Particular solutions in a notched heptagon

The vertices are A(4, 0), B(7, 1), C(9, 7), D(2, 9), E(4, 1), F(0, 3) and G(0, 1), anticlockwise. Enclose the lowest eigenvalues of the continuum −∇² with hard walls.

Bounds are rounded outwards (lower ones down, upper ones up), and the relative error ε is rounded up.

In polar coordinates about a corner, with θ = 0 on the next side and continuous across the polygon, write [ν] = J_ν(0.78r) sin νθ. If ν is a multiple of 180°/angle, this vanishes on both adjacent sides. The sum u of the terms below solves −∇²u = 0.78²u exactly, and is fitted to be small on the walls. Every fit starts from an accurate finite-element estimate of the level.

corner | angle | terms | r, θ at (5.5, 5) | value there
A | 147.53° | 0.97[1.220] − 1.73[2.440] − 0.44[3.660] | 5.220, 54.9° | −0.4609
B | 126.87° | −0.71[1.419] + 0.02[2.838] | 4.272, 39.0° | −0.2150
C | 87.51° | 0.66[2.057] | 4.031, 45.7° | 0.3178
D | 60.02° | 1.53[2.999] | 5.315, 27.1° | 0.6568
E | 310.60° | 0.1[0.580] − 0.5[1.159] + 0.67[1.739] − 0.61[2.318] + 0.39[2.898] − 0.22[3.477] − 0.75[4.057] | 4.272, 276.0° | 0.7504
F | 63.43° | 0.69[2.838] | 5.852, 110.0° | −0.2086
G | 104.04° | −0.72[1.730] + 0.98[3.460] | 6.801, 50.1° | 0.1635

side | u at its midpoint, corner by corner | proved bound on its size along the side
AB | −0.039 − 0.132 + 0.049 − 0.028 + 0.167 = 0.017 | 0.045
BC | −0.806 + 0.126 + 0.397 + 0.022 + 0.258 = −0.003 | 0.043
CD | −0.0092 + 0.1562 − 0.3437 + 0.0215 + 0.1785 = 0.0033 | 0.0094
DE | 0.4666 + 0.0066 + 0.0586 − 0.0336 − 0.4806 = 0.0176 | 0.019
EF | 0.771 − 0.083 − 0.198 − 0.273 − 0.223 = −0.006 | 0.021
FG | 0.3862 + 0.1286 − 0.0822 − 0.3182 − 0.1031 = 0.0113 | 0.017
GA | −0.0445 − 0.1427 + 0.0747 − 0.0428 + 0.1624 = 0.0071 | 0.017

On the disc of radius 2.4 about (5.5, 5), the angular mean of u is 1.004 J₀(0.78r), whose square integrates to 1.004²π×2.4²(J₀² + J₁²), with J₀ = 0.298 and J₁ = 0.582 at the rim. So ‖u‖ ≥ 2.79. Then ε = (wall maximum)√area/‖u‖ ≤ 0.045√42.5/2.79 ≤ 0.11, and Moler–Payne puts a level between 0.78²/(1 ± ε), in [0.548, 0.684]. It is λ₁, since finite elements prove λ₂ ≥ 1.21. Longer sums, with the wavenumber refitted, give:

terms | relative error ε | lower | upper | time
24 | 0.022 | 0.597 | 0.625 | 0.4 s
32 | 0.00066 | 0.61078 | 0.61160 | 0.5 s
40 | 0.00036 | 0.61097 | 0.61142 | 0.7 s
48 | 9.0×10⁻⁵ | 0.61113 | 0.61125 | 0.8 s

With one corner left out and all 40 terms placed at the others, ε is 0.54 without E (ν = 0.580), 0.016 without B (ν = 1.419), 0.0023 without A (ν = 1.220), 0.00071 without C (ν = 2.057), 0.00023 without F (ν = 2.838), 0.00022 without D (ν = 2.999) and 0.00017 without G (ν = 1.730).

Higher levels are enclosed in the same way, and numbered by finite-element bounds on their neighbours.

level | the one before ≤ | the next ≥ | ε, 48 terms | enclosure
2 | 0.612 | 1.63 | 0.00043 | 1.2252 to 1.2263
3 | 1.23 | 2.09 | 0.00032 | 1.6605 to 1.6617
4 | 1.67 | 2.53 | 0.0023 | 2.1326 to 2.1426